The three lowest ³D levels of He, with all forces screened at κ = 0.015

Two electrons move in continuous space around a fixed nucleus of charge 2. In atomic units,
H = p₁²/2 + p₂²/2 − 2exp(−0.015r₁)/r₁ − 2exp(−0.015r₂)/r₂ + exp(−0.015r₁₂)/r₁₂.
The ³D sector has L = 2, even parity and antisymmetry in the positions of 1 and 2. Its continuum starts at E∞, the screened 1s energy of He⁺. Enclose its lowest levels E₁ ≤ E₂ ≤ E₃, relative to the binding energies Bₖ = E∞ − Eₖ, taking the bound on E₄ from a homotopy.

Bounds and the final ranges are rounded outwards (lower ends down, upper ends up), but Ritz values along the path to the nearest. Gaps, shortfalls and margins come from the printed numbers, unless stated otherwise.

The start. Dropping exp(−0.015r₁₂)/r₁₂ leaves H(0), two electrons in −2exp(−0.015r)/r. Counting nodes in interval arithmetic gives −1.970167915 ≤ E∞ ≤ −1.970167914. Every other orbital lies above −0.48, and twice that exceeds E∞, so below E∞ one electron stays in 1s. Screening raises a level by between 0 and 0.03:
orbital | Coulomb | screened ≥ | Coulomb + 0.03
3d | −0.22222222 | −0.19337125 | −0.19222222
4d | −0.12500000 | −0.09723667 | −0.09500000
5d | −0.08000000 | −0.05356083 | −0.05000000
6d | −0.05555556 | −0.03063508 | −0.02555556
7d | −0.04081633 | −0.01756903 | −0.01081633
8d | −0.03125000 | −0.00979431 | −0.00125000
9d | −0.02469136 | −0.00511009 | 0.00530864
10d | −0.02000000 | −0.00234527 | 0.01000000
11d | −0.01652893 | −0.00082499 | 0.01347107
Adding E∞, the lowest ³D levels of H(0) are at least −2.163540 (1s3d), −2.067405 (1s4d), −2.023729 (1s5d), −2.000803 (1s6d), −1.987737 (1s7d), −1.979963 (1s8d), −1.975279 (1s9d), −1.972514 (1s10d) and −1.970993 (1s11d).

The homotopy. H(t) = H(0) + t exp(−0.015r₁₂)/r₁₂ increases with t, so a lower bound on a level holds for all later t. Each step picks a t at which level j is still under the known bound ρ on level j + 1, and bounds level j by Temple's inequality, Eⱼ ≥ ⟨H⟩ − σ²/(ρ − ⟨H⟩), for a function of 165 terms with variance σ². It starts from H(0)'s level 9, and rounds each bound down:
t | known | ⟨H(t)⟩ | σ² | new
0.27 | E₉ ≥ −1.970993 | −1.9711145 | 1.27e-8 | E₈ ≥ −1.97122
0.495 | E₈ ≥ −1.97122 | −1.9713833 | 3.07e-8 | E₇ ≥ −1.971572
0.695 | E₇ ≥ −1.971572 | −1.9717827 | 4.53e-8 | E₆ ≥ −1.971998
0.89 | E₆ ≥ −1.971998 | −1.9722242 | 5.19e-8 | E₅ ≥ −1.972454
1 | E₅ ≥ −1.972454 | −1.9736883 | 7.07e-8 | E₄ ≥ −1.973746
So the index falls from 9 to 4, and that level's Ritz value at t = 1 is −1.973689.

The lowest Ritz values along the path, in the homotopy's space of 165 terms:
t | E₁ | E₂ | E₃ | E₄ | E₅
0 | −2.163538 | −2.067404 | −2.023728 | −2.000803 | −1.987737
0.25 | −2.115313 | −2.041899 | −2.008721 | −1.991475 | −1.981805
0.5 | −2.073947 | −2.020250 | −1.996178 | −1.983849 | −1.977109
0.75 | −2.039473 | −2.002475 | −1.986106 | −1.977924 | −1.973639
1 | −2.011918 | −1.988586 | −1.978505 | −1.973689 | −1.971375

Temple and Lehmann. Take the bound on E₄ as ρ = −1.973746. No level lies between E₃ and ρ, so (H − E₃)(H + 1.973746) ≥ 0. Any ψ with ⟨H⟩ < −1.973746 and variance σ² then gives E₃ ≥ ⟨H⟩ − σ²/(−1.973746 − ⟨H⟩). Temple's bound uses the third Rayleigh–Ritz function, and Lehmann's the function that maximizes the right-hand side, among
ψ = [w₂²P(Ω) + w₁w₂P(Ω − 2) + w₁²P(Ω − 4)] exp(−2r₁ − 0.15r₂) + [w₂²P(Ω − 2) + w₁w₂P(Ω − 3)] exp(−2r₁ − 2r₂) − (1 ↔ 2),
where wⱼ = xⱼ + iyⱼ, and each P(n) is any polynomial of degree n in r₁, r₂, r₁₂ (absent for n < 0). The table gives the Ritz upper bound, that function's variance, the two lower bounds, and the gap from Lehmann to Ritz.
Ω | terms | Ritz | σ² | Temple | Lehmann | gap/B₃ | seconds
1 | 4 | 0.0083 | 1.34 | – | – | – | 0.07
2 | 12 | −1.9772 | 1.69e-5 | −1.9821 | −1.9797 | 0.30 | 0.3
3 | 28 | −1.97808 | 2.79e-5 | −1.9846 | −1.97886 | 0.094 | 0.5
4 | 57 | −1.97841 | 2.49e-5 | −1.9838 | −1.97864 | 0.028 | 1
5 | 103 | −1.97848 | 1.12e-5 | −1.9809 | −1.97863 | 0.018 | 3
6 | 171 | −1.978502 | 3.37e-6 | −1.97922 | −1.978589 | 0.010 | 6
Up to Ω = 1 the Ritz value exceeds −1.973746, so no lower bound is given. Interval arithmetic certifies −1.978589 ≤ E₃ ≤ −1.978502, and the upper bound gives the scale B₃ ≈ 0.008334.

A certificate of 10 terms:
ψ = (1 − 0.28r₂ − 0.0014r₁₂ + 0.02r₂² + 0.00013r₂r₁₂ − 0.00039r₂³ − 0.0000017r₁²r₂ − 0.0000027r₂²r₁₂) w₂² exp(−2r₁ − 0.15r₂) + (−1.7r₂ + 0.76r₁₂) w₂² exp(−2r₁ − 2r₂) − (1 ↔ 2)
has ⟨H⟩ ≈ −1.975875 and σ² ≈ 6.40e-6. Subtracting 6.40e-6/0.002129 gives E₃ ≥ −1.97889, which is 0.047 B₃ short of the upper bound. Refitting without each term in turn, with unrounded coefficients, multiplies the shortfall by 1.1, 1.4, 1.0, 1.9, 1.0, 2.9, 1.0, 1.0, 1.0, 1.0.

What mattered for E₃. With the space at Ω = 5 restricted in one way at a time, the unrounded bounds lie this far from the unrounded Ritz value at Ω = 6, in units of B₃:
restriction | terms | Ritz above | Lehmann below
full space | 103 | 0.0016 | 0.015
without exp(−2r₁ − 2r₂) | 80 | 0.0027 | 0.016
no r₁₂ in P | 46 | 0.0023 | 0.017
even powers of r₁₂ in P | 65 | 0.0018 | 0.016
P linear in r₁₂ | 75 | 0.0016 | 0.015
P quadratic in r₁₂ | 91 | 0.0016 | 0.015
only the factor w₂² | 76 | 0.0016 | 0.015

Level 2. The lower bound on E₃, rounded down, now serves as ρ = −1.97859, with
ψ = [w₂²P(Ω) + w₁w₂P(Ω − 2) + w₁²P(Ω − 4)] exp(−2r₁ − 0.33r₂) + [w₂²P(Ω − 2) + w₁w₂P(Ω − 3)] exp(−2r₁ − 2r₂) − (1 ↔ 2).
Ω | terms | Ritz | σ² | Temple | Lehmann | gap/B₂ | seconds
1 | 4 | −1.98109 | 6.81e-4 | −2.26 | −2.014 | 1.8 | 0.09
2 | 12 | −1.98757 | 1.25e-4 | −2.002 | −1.9957 | 0.44 | 0.3
3 | 28 | −1.98845 | 4.23e-5 | −1.9928 | −1.9900 | 0.084 | 0.6
4 | 57 | −1.98857 | 7.72e-6 | −1.98935 | −1.98884 | 0.015 | 2
5 | 103 | −1.988585 | 1.17e-6 | −1.98871 | −1.988620 | 0.0019 | 3
6 | 171 | −1.9885861 | 1.06e-7 | −1.988597 | −1.9885897 | 2.0e-4 | 6
So −1.9885897 ≤ E₂ ≤ −1.9885861, and the upper bound gives the scale B₂ ≈ 0.01842.

A certificate of 9 terms:
ψ = (1 + 0.011r₁₂ − 0.011r₁r₂ + 0.011r₁r₁₂ − 0.00041r₁₂² − 0.00063r₂³ + 0.00043r₁r₂² − 0.00043r₁r₁₂²) w₂² exp(−2r₁ − 0.33r₂) + (0.7r₁₂) w₂² exp(−2r₁ − 2r₂) − (1 ↔ 2)
has ⟨H⟩ ≈ −1.98830 and σ² ≈ 2.58e-5. Subtracting 2.58e-5/0.00971 gives E₂ ≥ −1.9910, which is 0.13 B₂ short of the upper bound. Refitted without each term in turn, the shortfall grows by factors of 6.6, 1.3, 1.4, 1.4, 1.2, 10, 1.3, 1.3, 1.3.

Uncertified moments of three trial functions for E₂, where a cusp is the mean logarithmic slope of ψ at contact:
function | Ritz, Ω = 2 | Lehmann, Ω = 2 | Ritz, Ω = 6
⟨r₁⟩ = ⟨r₂⟩ | 9.582 | 9.593 | 11.20
⟨r₁₂⟩ | 18.43 | 18.46 | 21.67
⟨1/r₁₂⟩ | 0.07083 | 0.06978 | 0.06061
cusp in r₁ (Kato's value: −2) | −2.000 | −2.000 | −2.000

Level 1. The lower bound on E₂, rounded down, now serves as ρ = −1.9886, with
ψ = [w₂²P(Ω) + w₁w₂P(Ω − 2) + w₁²P(Ω − 4)] exp(−2r₁ − 0.56r₂) + [w₂²P(Ω − 2) + w₁w₂P(Ω − 3)] exp(−2r₁ − 2r₂) − (1 ↔ 2).
Ω | terms | Ritz | σ² | Temple | Lehmann | gap/B₁ | seconds
0 | 1 | −1.985 | 0.00406 | – | – | – | 0.03
1 | 4 | −2.0068 | 8.08e-4 | −2.052 | −2.034 | 0.65 | 0.05
2 | 12 | −2.0109 | 3.11e-4 | −2.025 | −2.0137 | 0.067 | 0.2
3 | 28 | −2.01176 | 8.10e-5 | −2.0153 | −2.01213 | 0.0089 | 0.5
4 | 57 | −2.011899 | 1.52e-5 | −2.01256 | −2.011939 | 9.6e-4 | 1
5 | 103 | −2.0119162 | 2.05e-6 | −2.012005 | −2.0119200 | 9.1e-5 | 2
6 | 171 | −2.01191799 | 2.36e-7 | −2.011929 | −2.01191833 | 8.1e-6 | 6
Up to Ω = 0 the Ritz value exceeds −1.9886, so no lower bound is given. At Ω = 2, by the unrounded values, Lehmann gives up about 6.6e-4 in ⟨H⟩ to cut σ² from 3.11e-4 to 7.37e-5. So −2.01191833 ≤ E₁ ≤ −2.01191799, and the upper bound gives the scale B₁ ≈ 0.04175.

A certificate of 8 terms:
ψ = (1 + 0.249r₂ + 0.129r₁₂ − 0.0336r₁r₂ + 0.0335r₁r₁₂ − 0.0126r₁₂² + 0.00631r₂³ + 0.000459r₁₂³) w₂² exp(−2r₁ − 0.56r₂) − (1 ↔ 2)
has ⟨H⟩ ≈ −2.011448 and σ² ≈ 2.35e-5. Subtracting 2.35e-5/0.022848 gives E₁ ≥ −2.01248, which is 0.013 B₁ short of the upper bound. Refitted without each term in turn, the shortfall grows by factors of 9.5, 5.2, 2.9, 3.3, 3.3, 1.8, 32, 1.5.

Where the slack in E₁ is. By quadrature, each range of the larger distance holds these shares of the Ritz function's probability and variance:
max(r₁, r₂) | probability at Ω = 5 | σ² at Ω = 2 | σ² at Ω = 5
below 0.2 | < 0.1% | < 0.1% | 0.5%
0.2 to 2 | 0.1% | 57.3% | 76.5%
2 to 10 | 49.1% | 33.5% | 15.9%
10 to 30 | 50.8% | 9.2% | 6.0%
above 30 | < 0.1% | < 0.1% | 1.1%

What the starting level buys:
start at t = 0 | steps in t | E₄ ≥ | margin over E₃'s upper bound, in B₃
E₄ ≥ −2.000803 | none | −2.000803 | too low
E₅ ≥ −1.987737 | 0.35 | −1.988569 | too low
E₆ ≥ −1.979963 | 0.325, 0.61 | −1.981441 | too low
E₇ ≥ −1.975279 | 0.305, 0.565, 0.81 | −1.977118 | 0.17
E₈ ≥ −1.972514 | 0.285, 0.53, 0.755, 0.965 | −1.97447 | 0.48
E₉ ≥ −1.970993 | 0.27, 0.495, 0.695, 0.89, 1 | −1.973746 | 0.57

What follows. One unit of energy is about 27.211 eV, and the approximate values come from the lower ends. The last 2 columns show how far each lower bound falls short of the best upper one, divided by that level's scale.
k | Bₖ | ≈ Bₖ in eV | H(0) | Lehmann
1 | 0.04175007 to 0.04175042 | 1.14 | 3.6 | 8.1e-6
2 | 0.0184181 to 0.0184218 | 0.501 | 4.3 | 2.0e-4
3 | 0.008334 to 0.008422 | 0.227 | 5.4 | 0.010
The fourth ³D level is bound by at most 0.0036.